Bounding an observable with 2-RDM conditions: 6 electrons in 5 orbitals of Cu(CN)(CO)

Cu(CN)(CO), linear at the metal. Bond lengths in Å: Cu–C2 1.83; C2–N 1.17. We keep 6 electrons in 5 localized RHF/def2-SVP orbitals, and freeze the other 50. Filled in the mean field: 1 = sp(C4), 2 = σ(Cu–C2), 3 = π(C2–N). Empty: 4 = σ*(Cu–C2), 5 = π*(C2–N).

H = Σ h_pq E_pq + ½ Σ (pq|rs)(E_pq E_rs − δ_qr E_ps), where E_pq = a_p†a_q + b_p†b_q, and a and b annihilate up and down electrons. Our bounds are for this finite model, defined by these rounded integrals, with h_pq = h_qp, (pq|rs) = (qp|rs) = (rs|pq) and all others zero. All energies are in millihartree.
h11 = −2117, h22 = −2314, h33 = −1939, h44 = −1392, h55 = −1651, h12 = −12, h14 = 45, h24 = 197, h35 = −193
(11|11) = 649, (11|22) = 201, (11|33) = 141, (11|44) = 314, (11|55) = 150, (22|22) = 601, (22|33) = 377, (22|44) = 342, (22|55) = 432, (33|33) = 514, (33|44) = 229, (33|55) = 517, (44|44) = 308, (44|55) = 253, (55|55) = 552
(12|12) = 1, (14|14) = 39, (23|23) = 25, (24|24) = 58, (25|25) = 47, (34|34) = 4, (35|35) = 150, (45|45) = 9
(11|12) = 1, (11|14) = −101, (11|24) = 23, (11|35) = 22, (22|12) = −13, (22|14) = 20, (22|24) = −112, (22|35) = 112, (33|12) = −9, (33|14) = 11, (33|24) = −67, (33|35) = −43, (44|12) = −1, (44|14) = −8, (44|24) = −21, (44|35) = 53, (55|12) = −11, (55|14) = 13, (55|24) = −87, (55|35) = −22
(12|14) = 2, (12|24) = 7, (12|35) = −3, (13|23) = −1, (13|25) = −1, (13|45) = 1, (14|24) = −4, (14|35) = 4, (15|23) = −1, (15|25) = −2, (15|34) = 1, (15|45) = 1, (23|25) = 32, (23|34) = −6, (23|45) = −11, (24|35) = −33, (25|34) = −9, (25|45) = −16, (34|45) = 5

We want two-sided bounds on A = E42, the one-electron density matrix element between σ(Cu–C2) and σ*(Cu–C2), in the lowest singlet. Which conditions matter for it? The variational 2-RDM (two-electron reduced density matrix) lower bound, or bootstrap, is a semidefinite program. Its unknowns are the one- and two-body moments (expectation values), and it minimizes ⟨H⟩ under conditions that the true state meets. The moments that it finds, the minimizer, need not be those of any state. They can be taken real, and averaged over spin rotations and the changes of orbitals' signs that leave H unchanged. We start with the sum rules ⟨N⟩ = 6, ⟨E_pq N⟩ = 6⟨E_pq⟩ and ⟨S²⟩ = 0, and with ⟨O†O⟩ ≥ 0 for every O that removes two electrons (the P condition), adds two (Q) or moves one (G). To bound A, we minimize ⟨A⟩ or ⟨−A⟩ instead, with the ceiling ⟨H⟩ ≤ −8185.41, which is just above the energy of the trial state. At each step we try further conditions, going on to larger ones, up to a limit, if none gains much. We shortlist them by their results, and from that list keep the cheapest that narrows the range at least nine tenths as much as the best. Tables also give the gain in the energy bound.

For orbital 1, say, α1 = a1†a1, β1 = b1†b1, α1′ = 1 − α1, n1 = E11, m1 = 2 − n1, S1 is its spin, and z1, s1 and d1 project on zero, single and double occupation. A configuration lists the number of electrons in each orbital. We compare with a trial state, here the lowest singlet eigenvector, at −8185.415. Its main configurations, with their weights rounded down, are 22200 96.5%, 22002 2.8%, 21111 0.21%, 20220 0.17%, 20202 0.08%, 02220 0.04%. Numbers are computed in floating point unless they are called proved. Proved bounds are rounded outwards. Unproved energies and gains can be off by 1 in their last digit, as we round them so that they add up. Working uses the printed numbers, an expectation value given without working uses the unrounded moments, and a 0 may be a small number rounded.

The trial state has ⟨A⟩ = 0.0175. Adding λA to H, made Hermitian, would change its energy by λ⟨A⟩ − ½χλ² to second order, with χ = 1.49 per hartree. So actual states with a small extra energy g can shift ⟨A⟩ by about √(2χg). P, Q and G bound the energy by −8186.622, which is g = 1.212 below the ceiling, and that suggests a range of ±0.0601. Diagonalizing H + λA for all λ shows that actual singlet states within that g shift it by −0.0604 and +0.0598 at most.

Step 1. The range is −0.0401 to 0.0796, a width of 0.1197. We always look at the end that is further from the trial state's value. Here that is the upper end, the minimizer of ⟨−A⟩. We show a few of the moments, rounded, in units of 10⁻⁴. We mostly pick ones that differ a lot from the trial state's, or that A or a test below depends on.
moment | meaning | trial state | minimizer
d5 | π*(C2–N) doubly occupied | 299 | 309
m2 | holes in σ(Cu–C2) | 79 | 135
n4 | electrons in σ*(Cu–C2) | 71 | 137
S4·S5 | spin correlation of σ*(Cu–C2) and π*(C2–N) | −12 | −13
E42 | an electron from σ(Cu–C2) to σ*(Cu–C2) | 175 | 796
E42² | a pair from σ(Cu–C2) to σ*(Cu–C2) | −849 | −1083
E42m3 | an electron from σ(Cu–C2) to σ*(Cu–C2), times holes in π(C2–N) | 31 | 97
Against the trial state, the minimizer changes the terms of H that move no electrons by +4.61. Among the others, it saves most on moving a pair from σ(Cu–C2) to σ*(Cu–C2) (−1.36), then two electrons from σ(Cu–C2) and π(C2–N) to σ*(Cu–C2) and π*(C2–N) (−0.89), then an electron from σ(Cu–C2) to σ*(Cu–C2) (−0.79).

In the first two steps we search separately for broken equations ⟨[H, E_pq]⟩ = 0, and may reserve a numbered test for one of them, even if other kinds of test promise more. To find the other numbered tests, we scan thousands of simple inequalities at the minimizer, and pick a few that it breaks, favouring short ones with a large estimated gain.

(1) An eigenstate's energy doesn't change to first order when σ*(Cu–C2) is rotated into σ(Cu–C2), so ⟨[H, E24]⟩ = 0. We write out the commutator's largest terms, with the moments as plain numbers, and add the others last.
⟨[H, E24]⟩ = ⟨−692 E42 + 158 n5 − 91 E42² − 128 m3 + 59 E42E53 + 112 E53 − 2 + …⟩ = −692(0.0796) + 158(0.0637) − 91(−0.1083) − 128(0.0627) + 59(0.092) + 112(0.0185) − 2 + (−2.77) ≈ −40.46, which is impossible.

(2) The spin of π*(C2–N) can't pair fully with π(C2–N) and σ*(Cu–C2) at once. They have spin j ≤ 1, and its product with a spin ½ is at least −(j + 1)/2. So S5·(S3 + S4) ≥ −s5.
⟨s5 + S3·S5 + S4·S5⟩ = 18 + (−11) + (−13) = −6, which is impossible. The trial state gives 0.3.

(3) The spin of σ(Cu–C2) can couple to π*(C2–N) only while that holds one electron, and S2·S5 is −¾ in a singlet and ¼ in a triplet. So S2·S5 ≤ ¼ s5.
⟨¼ s5 − S2·S5⟩ = ¼(18) − 10 = −5.5, which is impossible. The trial state gives 0.4.

Erdahl's T1 condition is ⟨O†O + OO†⟩ ≥ 0 for any sum O of products of three annihilators. The three-body terms cancel. T2 is like T1, but for products of a creator followed by two annihilators. Braces limit O to some orbitals. Three sets in braces give the orbitals for each of O's three factors. We can ask that a few orbitals have a positive reduced density matrix, with only the electron numbers and spins that the other orbitals can complete. Its higher moments are new unknowns, shared with any other condition on those orbitals. The Brillouin conditions are ⟨[H, E_pq]⟩ = 0, which holds in any eigenstate.
A condition's cost is its number of Lagrange multipliers: one for an equation or inequality, and r(r + 1)/2 for each spin block with r rows, which makes 1000 for P, Q and G.
To search for good orbitals for a type of condition, we estimate the gains of many choices for the end that we look at, solve with up to three of the most promising, and list the best for that end. Other candidates may just take the orbitals of a numbered test. In all we solve with 16 conditions, and list 9.
condition | cost | energy gain | least ⟨A⟩ | greatest ⟨A⟩ | width
(3) alone | 1 | 0.142 | −0.0367 | 0.0760 | 0.1127
(2) alone | 1 | 0.113 | −0.0375 | 0.0767 | 0.1142
(1) alone | 1 | 0.000 | 0.0069 | 0.0335 | 0.0266
Brillouin conditions | 10 | 0.000 | 0.0104 | 0.0302 | 0.0198
T1 on {3}{5}{2,4} | 13 | 0.191 | −0.0354 | 0.0747 | 0.1101
density matrix of {2,5} | 15 | 0.149 | −0.0367 | 0.0760 | 0.1127
(3) for every choice of orbitals | 20 | 0.151 | −0.0367 | 0.0759 | 0.1126
T1 on {2,3,5} | 37 | 0.471 | −0.0285 | 0.0652 | 0.0937
T2 on {3,5}†{5}{2,4} | 46 | 0.169 | −0.0362 | 0.0748 | 0.1110
The Brillouin conditions close 0% of the energy gap, but 83% of the range. We keep (1) alone.

Step 2. We look at the upper end, the minimizer of ⟨−A⟩.
moment | meaning | trial state | minimizer
n4 | electrons in σ*(Cu–C2) | 71 | 156
z2 | σ(Cu–C2) empty | 27 | 63
E42 | an electron from σ(Cu–C2) to σ*(Cu–C2) | 175 | 335
E53 | an electron from π(C2–N) to π*(C2–N) | 111 | 463
E42² | a pair from σ(Cu–C2) to σ*(Cu–C2) | −849 | −1422
With K = n4 + n5 electrons excited, ⟨K(K − 1)⟩/⟨K⟩ would be 1 for double excitations alone. It is 1.01 in the trial state and 1.18 in the minimizer, whose excitations come in larger bunches.

(4) An eigenstate's energy doesn't change to first order when π*(C2–N) is rotated into π(C2–N), so ⟨[H, E35]⟩ = 0.
⟨[H, E35]⟩ = ⟨−697 E53 − 21 E53² + 112 E42 + 303 E53m3 + 192 m2 − 43 m3 + 86 z3 + …⟩ = −697(0.0463) − 21(−0.3443) + 112(0.0335) + 303(−0.0102) + 192(0.0151) − 43(0.0663) + 86(0.0313) + (−5.74) ≈ −27.38, which is impossible.

(5) This tests the amplitude for moving two electrons from π(C2–N) and σ*(Cu–C2) to σ(Cu–C2) and π*(C2–N) with the T2 operators u = b2†a2a4, v = b2†a3a5 and w = b3†a2a5, writing (u,v) for ⟨u†v + vu†⟩.
(u,u) = ⟨α2β2′α4 + α2′β2α4′⟩ = ⟨½ m2 − z2 + ⅔ S2·S4⟩ = ½(151) − 63 + ⅔(−15) = 2.5
(v,v) = ⟨β2′α3α5 + β2α3′α5′⟩ = ⟨½ m3 − ¼ m2m3 + ¼ m2n5 − ¼ m3n5 + ⅓ S2·S3 + ⅓ S2·S5 + ⅓ S3·S5⟩ = ½(663) − ¼(100) + ¼(111) − ¼(1296) + ⅓(−12) + ⅓(11) + ⅓(−22) ≈ 2.6
(w,w) = ⟨α2β3′α5 + α2′β3α5′⟩ = ⟨½ m2 − ¼ m2m3 − ¼ m2n5 + ¼ m3n5 + ⅓ S2·S3 + ⅓ S2·S5 + ⅓ S3·S5⟩ = ½(151) − ¼(100) − ¼(111) + ¼(1296) + ⅓(−12) + ⅓(11) + ⅓(−22) ≈ 339
(u,v) = ⟨a3†a5†a4a2⟩ = ⟨⅙ E32E54 − ⅙ E52E34⟩ = ⅙(17) − ⅙(12) ≈ 0.8
(u,w) = ⟨−a5†b2†b3a4⟩ = ⟨−⅓ E23E54 − ⅙ E53E24⟩ = −⅓(254) − ⅙(−228) ≈ −47
(v,w) = ⟨−a3†b3†b2a2⟩ = ⟨−½ E32²⟩ = −½(88) = −44
For O = 4u + 3v + w, (O,O) = 16(2.5) + 9(2.6) + 339 + 24(0.8) + 8(−47) + 6(−44) ≈ −218, which is impossible. The trial state gives 17.

T2′ extends T2 by letting each of its two squares add its own single annihilators, on any of the same orbitals, to O.
We solve with 16 conditions, and list 8.
condition | cost | energy gain | least ⟨A⟩ | greatest ⟨A⟩ | width
(5) alone | 1 | 0.338 | 0.0073 | 0.0300 | 0.0227
(4) alone | 1 | 0.000 | 0.0101 | 0.0304 | 0.0203
T1 on {3,5} | 3 | 0.000 | 0.0069 | 0.0335 | 0.0266
(5) with any coefficients | 6 | 0.340 | 0.0075 | 0.0298 | 0.0223
Brillouin conditions | 10 | 0.000 | 0.0104 | 0.0302 | 0.0198
T2 on {2,5}†{3}{2,3,5} | 65 | 0.427 | 0.0081 | 0.0300 | 0.0219
T2′ on {2,5} | 81 | 0.151 | 0.0074 | 0.0329 | 0.0255
T1 on {2,5}{4,5}{3,4,5} | 101 | 0.471 | 0.0081 | 0.0293 | 0.0212
We keep (4) alone.

Step 3. We look at the upper end, the minimizer of ⟨−A⟩.
moment | meaning | trial state | minimizer
d5 | π*(C2–N) doubly occupied | 299 | 328
n4 | electrons in σ*(Cu–C2) | 71 | 175
m3n5 | holes in π(C2–N) times electrons in π*(C2–N) | 1184 | 1319
E42 | an electron from σ(Cu–C2) to σ*(Cu–C2) | 175 | 304
E42² | a pair from σ(Cu–C2) to σ*(Cu–C2) | −849 | −1542
⟨K(K − 1)⟩/⟨K⟩ is 1.21, against 1.01 in the trial state.

(6) This tests the amplitude for moving two electrons from π(C2–N) and σ*(Cu–C2) to σ(Cu–C2) and π*(C2–N) with the T2 operators u = a2†a3a5, v = b3†b2a5 and w = b4†a5b5.
(u,u) = ⟨α2′α3α5 + α2α3′α5′⟩ = ⟨½ m3 − ¼ m2m3 + ¼ m2n5 − ¼ m3n5 − ⅓ S2·S3 − ⅓ S2·S5 + ⅓ S3·S5⟩ = 3
(v,v) = ⟨β2β3′α5 + β2′β3α5′⟩ = ⟨½ m2 − ¼ m2m3 − ¼ m2n5 + ¼ m3n5 − ⅓ S2·S3 − ⅓ S2·S5 + ⅓ S3·S5⟩ = 356
(w,w) = ⟨β4′α5β5 + β4α5′β5′⟩ = ⟨½ n4 + d5 − ½ n4n5⟩ = 359
(u,v) = ⟨a3†b3†b2a2⟩ = ⟨½ E32²⟩ = 42
(u,w) = ⟨−a2†b5†b4a3⟩ = ⟨−⅓ E23E54 − ⅙ E53E24⟩ = −53
(v,w) = ⟨−b3†b5†b4b2⟩ = ⟨−⅙ E32E54 + ⅙ E52E34⟩ = −1
For O = 7u − v + w, (O,O) = 49(3) + 356 + 359 − 14(42) + 14(−53) − 2(−1) = −466, which is impossible. The trial state gives 137.

(7) W = S4·S5 − 2 S2·S5 vanishes unless π*(C2–N) has an unpaired electron. If only orbital 4 has one too, W ≥ −¾, and if only 2 has, W ≥ −½. If both have, W is −¼ in the quartet and ¼ ± ½√7 in the doublets. So, rounding down, W ≥ −(9/8) s5.
⟨(9/8) s5 + S4·S5 − 2 S2·S5⟩ = (9/8)(18) + (−13) − 2(11) = −14.75, which is impossible. The trial state gives 3.7.

We solve with 16 conditions, and list 8.
condition | cost | energy gain | least ⟨A⟩ | greatest ⟨A⟩ | width
(7) alone | 1 | 0.112 | 0.0101 | 0.0297 | 0.0196
Brillouin conditions | 10 | 0.000 | 0.0104 | 0.0302 | 0.0198
T1 on {3}{2,5}{2,3,5} | 22 | 0.417 | 0.0106 | 0.0277 | 0.0171
T1 on {2,3,5} | 37 | 0.471 | 0.0108 | 0.0274 | 0.0166
(7) for every choice of orbitals | 60 | 0.124 | 0.0104 | 0.0297 | 0.0193
density matrix of {2,3,5} | 91 | 0.707 | 0.0113 | 0.0251 | 0.0138
(6) for every choice of orbitals | 120 | 0.171 | 0.0101 | 0.0279 | 0.0178
T2′ on {4,5}†{5}{2,3} | 146 | 0.151 | 0.0101 | 0.0287 | 0.0186
The Brillouin conditions close 0% of the energy gap, and 2% of the range. We keep the density matrix of {2,3,5}.

Step 4. We look at the upper end, the minimizer of ⟨−A⟩. The unit is now 10⁻⁵.
moment | meaning | trial state | minimizer
n4 | electrons in σ*(Cu–C2) | 706 | 1211
z3 | π(C2–N) empty | 2902 | 3096
m3n5 | holes in π(C2–N) times electrons in π*(C2–N) | 11839 | 12623
E42 | an electron from σ(Cu–C2) to σ*(Cu–C2) | 1752 | 2505
E42² | a pair from σ(Cu–C2) to σ*(Cu–C2) | −8487 | −12266

(8) The spin of σ*(Cu–C2) can couple to π(C2–N) only while that holds one electron. So S3·S4 ≤ ¼ s3.
⟨¼ s3 − S3·S4⟩ = ¼(237) − 64 = −4.75, which is impossible. The trial state gives 3.

(9) This tests the amplitude for moving a pair from π(C2–N) to π*(C2–N) with the T1 operators u = a2b3a5, v = a3b3a4 and w = a4a5b5.
(u,u) = ⟨α2β3α5 + α2′β3′α5′⟩ = ⟨½ n5 + ¼ m2m3 − ¼ m2n5 − ¼ m3n5 − ⅓ S2·S3 + ⅓ S2·S5 − ⅓ S3·S5⟩ = 156
(v,v) = ⟨α3β3α4 + α3′β3′α4′⟩ = ⟨½ n4 + z3 − ½ m3n4⟩ = 3385
(w,w) = ⟨α4α5β5 + α4′α5′β5′⟩ = ⟨1 − ½ n4 − n5 + d5 + ½ n4n5⟩ = 96344
(u,v) = ⟨a2†a5†a4a3⟩ = ⟨⅙ E23E54 − ⅙ E53E24⟩ = 764
(u,w) = ⟨−a4†b5†b3a2⟩ = ⟨−⅓ E42E53 − ⅙ E52E43⟩ = −3230
(v,w) = ⟨a5†b5†b3a3⟩ = ⟨½ E53²⟩ = −17169
For O = 18u − 9v − w, (O,O) = 324(156) + 81(3385) + 96344 − 324(764) − 36(−3230) + 18(−17169) = −19225, which is impossible. The trial state gives 10106.

Doublet or quartet limits O to that spin. The stability condition is ⟨[O†, [H, O]]⟩ ≥ 0 for every combination O of the E_pq, which keeps N and S and so can't lower the energy.
We solve with 14 conditions, and list 9.
condition | cost | energy gain | least ⟨A⟩ | greatest ⟨A⟩ | width
(9) alone | 1 | 0.017 | 0.0113 | 0.0243 | 0.0130
Brillouin conditions | 10 | 0.014 | 0.0115 | 0.0249 | 0.0134
density matrix of {3,4} | 15 | 0.002 | 0.0113 | 0.0250 | 0.0137
(8) for every choice of orbitals | 20 | 0.002 | 0.0113 | 0.0250 | 0.0137
quartet T2 on {2,3,4} | 45 | 0.055 | 0.0118 | 0.0247 | 0.0129
quartet T1 | 55 | 0.000 | 0.0113 | 0.0251 | 0.0138
T2′ on {3,5}†{3}{2,4} | 146 | 0.001 | 0.0113 | 0.0246 | 0.0133
T2 on {3,5}†{2,4}{3,5} | 172 | 0.243 | 0.0128 | 0.0225 | 0.0097
stability condition | 325 | 0.000 | 0.0113 | 0.0251 | 0.0138
We keep T2 on {3,5}†{2,4}{3,5}.

Step 5. We look at the upper end, the minimizer of ⟨−A⟩. The unit is now 10⁻⁴.
moment | meaning | trial state | minimizer
n4 | electrons in σ*(Cu–C2) | 71 | 104
m2n4 | holes in σ(Cu–C2) times electrons in σ*(Cu–C2) | 98 | 161
E42 | an electron from σ(Cu–C2) to σ*(Cu–C2) | 175 | 225
E42² | a pair from σ(Cu–C2) to σ*(Cu–C2) | −849 | −1082
E42E53 | electrons from σ(Cu–C2) to σ*(Cu–C2) and from π(C2–N) to π*(C2–N) | 785 | 882

We solve with 19 conditions, and list 9.
condition | cost | energy gain | least ⟨A⟩ | greatest ⟨A⟩ | width
Brillouin conditions | 10 | 0.014 | 0.0130 | 0.0223 | 0.0093
T1 on {2,4,5} | 37 | 0.000 | 0.0128 | 0.0225 | 0.0097
T2 on {1,2} | 39 | 0.002 | 0.0128 | 0.0225 | 0.0097
quartet T2 on {2,3,4} | 45 | 0.024 | 0.0132 | 0.0224 | 0.0092
quartet T2 on {1,2,4,5}†{2,4,5}{3,4,5} | 300 | 0.083 | 0.0137 | 0.0217 | 0.0080
stability condition | 325 | 0.000 | 0.0128 | 0.0225 | 0.0097
density matrix of {2,3,4,5} | 475 | 0.223 | 0.0157 | 0.0194 | 0.0037
T2 on {2,3,4}†{3,4}{1,2,4} | 681 | 0.066 | 0.0137 | 0.0221 | 0.0084
all of T1 | 875 | 0.154 | 0.0146 | 0.0208 | 0.0062
We keep the density matrix of {2,3,4,5}.

For comparison, we add whole conditions to P, Q and G in place of ours.
condition | cost | energy gap | width | width with the Brillouin conditions too
all of T1 | 875 | 0.134 | 0.0407 | 0.0068
all of T2′ | 10455 | 0.001 | 0.0082 | 0.0014

For the conditions that we kept, the Lagrange multipliers write A and −A as constants plus terms with nonnegative expectation values (sum-of-squares certificates, too long to print). Rounding them and the trial state, checking in exact arithmetic and rounding the result outwards proves 0.0157 ≤ ⟨A⟩ ≤ 0.0195.